He⁺ in a spherical cavity with a harmonic potential: hypervirial bounds

In atomic units, H = −½∇² − 2/r + 0.00125r² acts in the 3D continuum region r < 8, with ψ = 0 at r = 8. Use moments of the density to locate E, the lowest level with ℓ = 2, and its force on the wall at r = R = 8, meaning −∂E/∂R at fixed potential. Levels are counted within that sector.

Bounds, including intermediate ones, are rounded outwards (lower ones down, upper ones up), and the e at which the search starts is rounded down. Gaps come from the printed numbers.

With r = 8x and e = 128E, u = r × (radial function) obeys −u″ + Qu = eu, where Q = 6/x² − 32/x + (256/25)x². Let ∫u² dx = 1 and w = u′(1)². For g(0) = 0, the commutator with g∂ + ∂g gives ⟨Dg⟩ = g(1)w, where Dg = ½g‴ + 2(e − Q)g′ − Q′g. So
  g = x: w = 2e + 32⟨1/x⟩ − (1024/25)⟨x²⟩
  g = x²: w = 4e⟨x⟩ − 12⟨1/x⟩ + 96 − (1536/25)⟨x³⟩
  g = x³: w = 6e⟨x²⟩ − 21 + 160⟨x⟩ − (2048/25)⟨x⁴⟩
  g = x⁴: w = 8e⟨x³⟩ − 24⟨x⟩ + 224⟨x²⟩ − (512/5)⟨x⁵⟩
  g = x⁵: w = 10e⟨x⁴⟩ − 18⟨x²⟩ + 288⟨x³⟩ − (3072/25)⟨x⁶⟩
  g = x⁶: w = 12e⟨x⁵⟩ + 352⟨x⁴⟩ − (3584/25)⟨x⁷⟩
  g = x⁷: w = 14e⟨x⁶⟩ + 33⟨x⁴⟩ + 416⟨x⁵⟩ − (4096/25)⟨x⁸⟩
  g = x⁸: w = 16e⟨x⁷⟩ + 84⟨x⁵⟩ + 480⟨x⁶⟩ − (4608/25)⟨x⁹⟩
If Dg > 0 inside and g(1) ≤ 0, the two sides have opposite signs, so no level has that e. Dg is linear in e, so checking two energies excludes all between. The windows below are placed knowing the levels, from local-energy bounds.

The term 0.00125r² is at least 0. Removing the wall at r = 8 lowers every level, to the Coulomb level n = 2 + 1 = 3, so E ≥ −2²/(2·3²) ≥ −0.2223. The search therefore starts at e = −29.

g = x − 12x² + 124x³ − 520x⁴ + 1042x⁵ − 1093x⁶ + 582x⁷ − 124x⁸ has g(1) = 0 and
  x·Dg = e(2x − 48x² + 744x³ − 4160x⁴ + 10420x⁵ − 13116x⁶ + 8148x⁷ − 1984x⁸) + 176 − 3756x + 32320x² − (3381924/25)x³ + (7520832/25)x⁴ − (9392202/25)x⁵ + 284944x⁶ − (4689024/25)x⁷ + (3917312/25)x⁸ − (2383872/25)x⁹ + (571392/25)x¹⁰.
At e = −29 that is 176 − 3814x + 33712x² − (3921324/25)x³ + (10536832/25)x⁴ − (16946702/25)x⁵ + 665308x⁶ − (10596324/25)x⁷ + (5355712/25)x⁸ − (2383872/25)x⁹ + (571392/25)x¹⁰, which stays above 1.5 on 0 < x < 1, coming closest near x = 0.17.
At e = −26 that is 176 − 3808x + 33568x² − (3865524/25)x³ + (10224832/25)x⁴ − (16165202/25)x⁵ + 625960x⁶ − (9985224/25)x⁷ + (5206912/25)x⁸ − (2383872/25)x⁹ + (571392/25)x¹⁰, which stays above 0.33 on 0 < x < 1, coming closest near x = 0.40.
This excludes −29 ≤ e ≤ −26.

g = 2x + 5x² − 224x³ + 952x⁴ − 1327x⁵ + 1663x⁷ − 1486x⁸ + 415x⁹ has g(1) = 0 and
  x·Dg = e(4x + 20x² − 1344x³ + 7616x⁴ − 13270x⁵ + 23282x⁷ − 23776x⁸ + 7470x⁹) + 4 + 5184x − 58688x² + (5926302/25)x³ − (1912416/5)x⁴ + (1830727/25)x⁵ + (2347496/5)x⁶ − (12136956/25)x⁷ + 225760x⁸ − (6811648/25)x⁹ + (6847488/25)x¹⁰ − 84992x¹¹.
At e = −10 that is 4 + 5144x − 58888x² + (6262302/25)x³ − (2293216/5)x⁴ + (5148227/25)x⁵ + (2347496/5)x⁶ − (17957456/25)x⁷ + 463520x⁸ − (8679148/25)x⁹ + (6847488/25)x¹⁰ − 84992x¹¹, which stays above 0.54 on 0 < x < 1, coming closest near x = 0.63.
At e = −7 that is 4 + 5156x − 58828x² + (6161502/25)x³ − (2178976/5)x⁴ + (4152977/25)x⁵ + (2347496/5)x⁶ − (16211306/25)x⁷ + 392192x⁸ − (8118898/25)x⁹ + (6847488/25)x¹⁰ − 84992x¹¹, which stays above 1.4 on 0 < x < 1, coming closest near x = 0.67.
This excludes −10 ≤ e ≤ −7.

Local-energy bounds show that the lowest level is the only one between e = −26 and −10, with the next Δ ≈ 39.8 higher. For each degree of g, linear programs extend chains of excluded windows inwards from those two values until the steps become small, each aimed part of the way to the known level and checked exactly. On what is left, any g with g(1) = 1 puts w between the extremes of Dg.
degree | new windows | e ≥ | e ≤ | gap/Δ | w ≥ | w ≤ | seconds
4 | 0 | −26 | −10 | 0.40 | 0 | 35 | 0.06
6 | 0 | −26 | −10 | 0.40 | 6 | 34 | 0.08
8 | 8 | −24.7 | −17.9 | 0.17 | 10.7 | 19.8 | 0.2
10 | 12 | −22.9 | −20.7 | 0.055 | 12.9 | 15.7 | 0.4
12 | 13 | −22.27 | −22.12 | 0.0038 | 13.70 | 13.88 | 0.5
14 | 11 | −22.203 | −22.155 | 0.0012 | 13.776 | 13.837 | 0.6
16 | 12 | −22.1753 | −22.1737 | 4.0e-5 | 13.8106 | 13.8126 | 0.8
The best of these give −0.173245 ≤ E ≤ −0.173232, and the force w/(2R³) = w/1024 lies between 0.0134869 and 0.0134889.

The eigenfunction has e ≈ −22.17, ⟨1/x⟩ ≈ 2.184, ⟨x⟩ ≈ 0.5119 and ⟨x²⟩ ≈ 0.2864 (uncertified), so the first relation reads w ≈ −44.34 + 69.89 − 11.73 ≈ 13.8.